Casimir bounds for Cr₇Gd as a triple cubane

Sites 1…7 are Cr³⁺ (s = 3/2); site 8 is Gd³⁺ (s = 7/2). H = Σ J Sᵢ·Sⱼ over 16 bonds (model values, cm⁻¹):
J = 10 on 1–2, 1–3, 1–4, 2–3, 2–4, 3–4, 3–5, 3–6, 4–5, 4–6, 5–6, 5–7, 6–7
J = 1 on 5–8, 6–8, 7–8
Bound E₀, the lowest of its 131,072 energies, by splitting H into solvable pieces.

Bounds are rounded outwards (lower ones down, upper ones up). Gaps, the slack and its shares come from the printed numbers.

If H is a sum of pieces, E₀ is at least the sum of their lowest eigenvalues. S(A) sums the spins on the sites A, so S(A)² = Σ s(s+1) + 2Σ Sᵢ·Sⱼ. Two such spins of sizes a and b, coupled to c (written a ⊗ b → c), have S(A)·S(B) = [c(c+1) − a(a+1) − b(b+1)]/2. Images are under the 8 symmetries generated by (1 2), (5 6) and (3 4).

Minimizing each bond, E₀ ≥ −13×10×(3/2)×(3/2 + 1) − 3×(3/2)×(7/2 + 1) = −507.75. That would need S₃·S(1,2,4,5,6) = −5×3.75 = −18.75, below its minimum −12.75.

A star is a site with some of its neighbours. A linear program shares the couplings among stars:
  5 S₃·S(1,2,4,5,6) ≥ −5×(3/2)×(15/2 + 1) = −63.75; likewise S₄·S(1,2,3,5,6)
  S₅·S(3,4,6,7,8) ≥ −(3/2)×(19/2 + 1) = −15.75; likewise S₆·S(3,4,5,7,8)
  4 S₅·S(3,4,6,7) ≥ −4×(3/2)×(6 + 1) = −42; likewise S₆·S(3,4,5,7)
  5 S₁·S(2,3,4) ≥ −5×(3/2)×(9/2 + 1) = −41.25; likewise S₂·S(1,3,4)
  S₇·S(5,6,8) ≥ −(3/2)×(13/2 + 1) = −11.25
  4 S₇·S(5,6) ≥ −4×(3/2)×(3 + 1) = −24
Pairs in several pieces get their full J: 2×5 = 10 on 1–2, 1–3, 3–4; 5 + 4 + 1 = 10 on 3–5; 2×4 + 2×1 = 10 on 5–6, 5–7 (and pairs equivalent by symmetry). So E₀ ≥ −2×63.75 − 2×15.75 − 2×42 − 2×41.25 − 11.25 − 24 = −360.75. No weights do better: ⟨Sᵢ·Sⱼ⟩ = −2.25 on 1–2, 3–4, 3–5, 3–6, 4–5, 4–6; −3 on 1–3, 1–4, 2–3, 2–4, 5–6, 5–7, 6–7; −5.25 on 5–8, 6–8, 7–8 obeys all such inequalities at this energy. But it makes S(5,6,7,8)² = 27 + 2×(−3×3 − 3×5.25) = −22.5, below its minimum 0.

Adding triangles and tetrahedra:
  5 S(1,2,3,4)² ≥ 0
  2.5 S(3,4,5,6)² ≥ 0
  5 S₅·S(3,4,7) ≥ −5×(3/2)×(9/2 + 1) = −41.25; likewise S₆·S(3,4,7)
  0.5 S(5,6,7,8)² ≥ 0
  2 S(5,6,7)² ≥ 2×(1/2)×(3/2) = 1.5
  −5 S₃·S₄ ≥ −5×(3/2)×(3/2) = −11.25
Pairs in several pieces get their full J: 10 + 5 − 5 = 10 on 3–4; 2×5 = 10 on 3–5; 5 + 4 + 1 = 10 on 5–6, 5–7 (and pairs equivalent by symmetry). Subtract the squares' s(s+1) terms, 37.5×3.75 + 0.5×15.75 = 148.5. So E₀ ≥ −2×41.25 + 1.5 − 11.25 − 148.5 = −240.75. Bicliques such as S(3,4)·S(1,2,5,6) gain nothing.

S(A)², S(B)² and S(A)·S(B) commute, so mixed pieces are solvable too, bonded or not:
  9 S(3,4)·S(1,2,5,6) + 5 S(3,4)² + 2.2 S(1,2,5,6)² is least at 3 ⊗ 6 → 3: 9×(−21) + 5×12 + 2.2×42 = −36.6
  S(3,4,8)·S(5,6,7) + 2.5 S(5,6,7)² is least at 13/2 ⊗ 3/2 → 5: (−11.25) + 2.5×3.75 = −1.875
  S(1,2)·S(3,4) + 0.6 S(1,2)² is least at 3 ⊗ 3 → 0: (−12) + 0.6×12 = −4.8
  −4.4 S₅·S(1,2) + 1.1 S(1,2)² is least at 3/2 ⊗ 3 → 9/2: −4.4×4.5 + 1.1×12 = −6.6 [2 images]
  5 S₇·S(5,6) + 0.3 S(5,6)² is least at 3/2 ⊗ 3 → 3/2: 5×(−6) + 0.3×12 = −26.4
  −S₃·S₇ ≥ −(3/2)×(3/2) = −2.25; likewise S₄·S₇
Pairs in several pieces get their full J: 4.4 + 2×2.2 + 1.2 = 10 on 1–2; 9 + 1 = 10 on 1–3, 3–5; 4.4 − 4.4 = 0 on 1–5; 1 − 1 = 0 on 3–7; 5 + 4.4 + 0.6 = 10 on 5–6; 2×5 = 10 on 5–7 (and pairs equivalent by symmetry). Subtract the squares' s(s+1) terms, 32.5×3.75 = 121.875. So E₀ ≥ −36.6 − 1.875 − 4.8 − 2×6.6 − 26.4 − 2×2.25 − 121.875 = −209.25.

Any state's mean energy bounds E₀ from above. A collinear state with 3, 4, 7, 8 down frustrates 1–2, 3–4, 5–6, 7–8 and gives −10×22.5 − 2×5.25 + 5.25 + 3×22.5 = −162.75. In a coupled state Sᵢ acts as gᵢS(A) (projection theorem), with g = 1 at first. Joining A to B adds the energy K times the product S(A)·S(B), where K = Σ J gᵢgⱼ over the bonds between them:
  Align S(1,5,6) to 9/2: g = 1/3, inner bonds 10×2.25 = 22.5.
  Align S(3,4) to 3: g = 1/2, inner bonds 10×2.25 = 22.5.
  S(1,5,6) with S₇, 9/2 ⊗ 3/2 → 3: product (12 − 24.75 − 3.75)/2 = −8.25, K = 2×10×(1/3) = 20/3, energy −55; g scales by (24.75 − 8.25)/12 = 11/8 and −3/8.
  S(1,5,6,7) with S₂, 3 ⊗ 3/2 → 9/2: product (24.75 − 12 − 3.75)/2 = 4.5, K = 10×(11/24) = 55/12, energy 20.625; g scales by (12 + 4.5)/24.75 = 2/3 and 1/3.
  S(1,2,5,6,7) with S(3,4), 9/2 ⊗ 3 → 3/2: product (3.75 − 24.75 − 12)/2 = −16.5, K = 6×10×(11/36)×(1/2) + 2×10×(1/3)×(1/2) = 12.5, energy −206.25; g scales by (24.75 − 16.5)/3.75 = 11/5 and −6/5.
  S(1…7) with S₈, 3/2 ⊗ 7/2 → 2: product (6 − 3.75 − 15.75)/2 = −6.75, K = 2×1×(121/180) + 1×(−11/20) = 143/180, energy −5.3625.
So E₀ ≤ 2×22.5 − 55 + 20.625 − 206.25 − 5.3625 = −200.9875, with S = 2.

method | certified E₀ | relative gap to −203.10
16 bonds | ≥ −507.75 | 150%
+ 120 stars | ≥ −360.75 | 78%
+ 15 triangles and tetrahedra | ≥ −240.75 | 19%
+ 27 bicliques | ≥ −240.75 | 19%
8 pieces as above | ≥ −209.25 | 3.0%
SDP, ⟨O†O⟩ ≥ 0 for O linear in the spins (13 moments, <0.1 s) | ≥ −270.19 | 33%
SDP, O quadratic (137 moments, <0.1 s) | ≥ −204.37 | 0.63%
collinear | ≤ −162.75 | 20%
coupled | ≤ −200.98 | 1.0%
matrix-product state (22 multiplets kept, S = 2, 1 s) | ≤ −203.10 | 0

Uncertified ⟨Sᵢ·Sⱼ⟩, averaged over images, in the matrix-product state (coupled state in brackets): 2.25 (2.06) on 1–2, −2.69 (−2.64) on 1–3, 2.25 (2.25) on 3–4, −2.52 (−2.52) on 3–5, 2.25 (2.25) on 5–6, −2.85 (−2.75) on 5–7, −4.59 (−4.54) on 5–8, 3.98 (3.71) on 7–8. The last split's slack, −203.1 + 209.25 = 6.15, divides among its pieces by how far their means in that state (from unrounded correlations) exceed their minima:
piece | mean | minimum | share with images
S(3,4,8)·S(5,6,7) + 2.5 S(5,6,7)² | −0.08 | −1.875 | 29%
5 S₇·S(5,6) + 0.3 S(5,6)² | −24.94 | −26.4 | 24%
S(1,2)·S(3,4) + 0.6 S(1,2)² | −3.57 | −4.8 | 20%
−4.4 S₅·S(1,2) + 1.1 S(1,2)² | −6.05 | −6.6 | 18%
9 S(3,4)·S(1,2,5,6) + 5 S(3,4)² + 2.2 S(1,2,5,6)² | −36.21 | −36.6 | 6%
−S₃·S₇ | −2.170 | −2.25 | 3%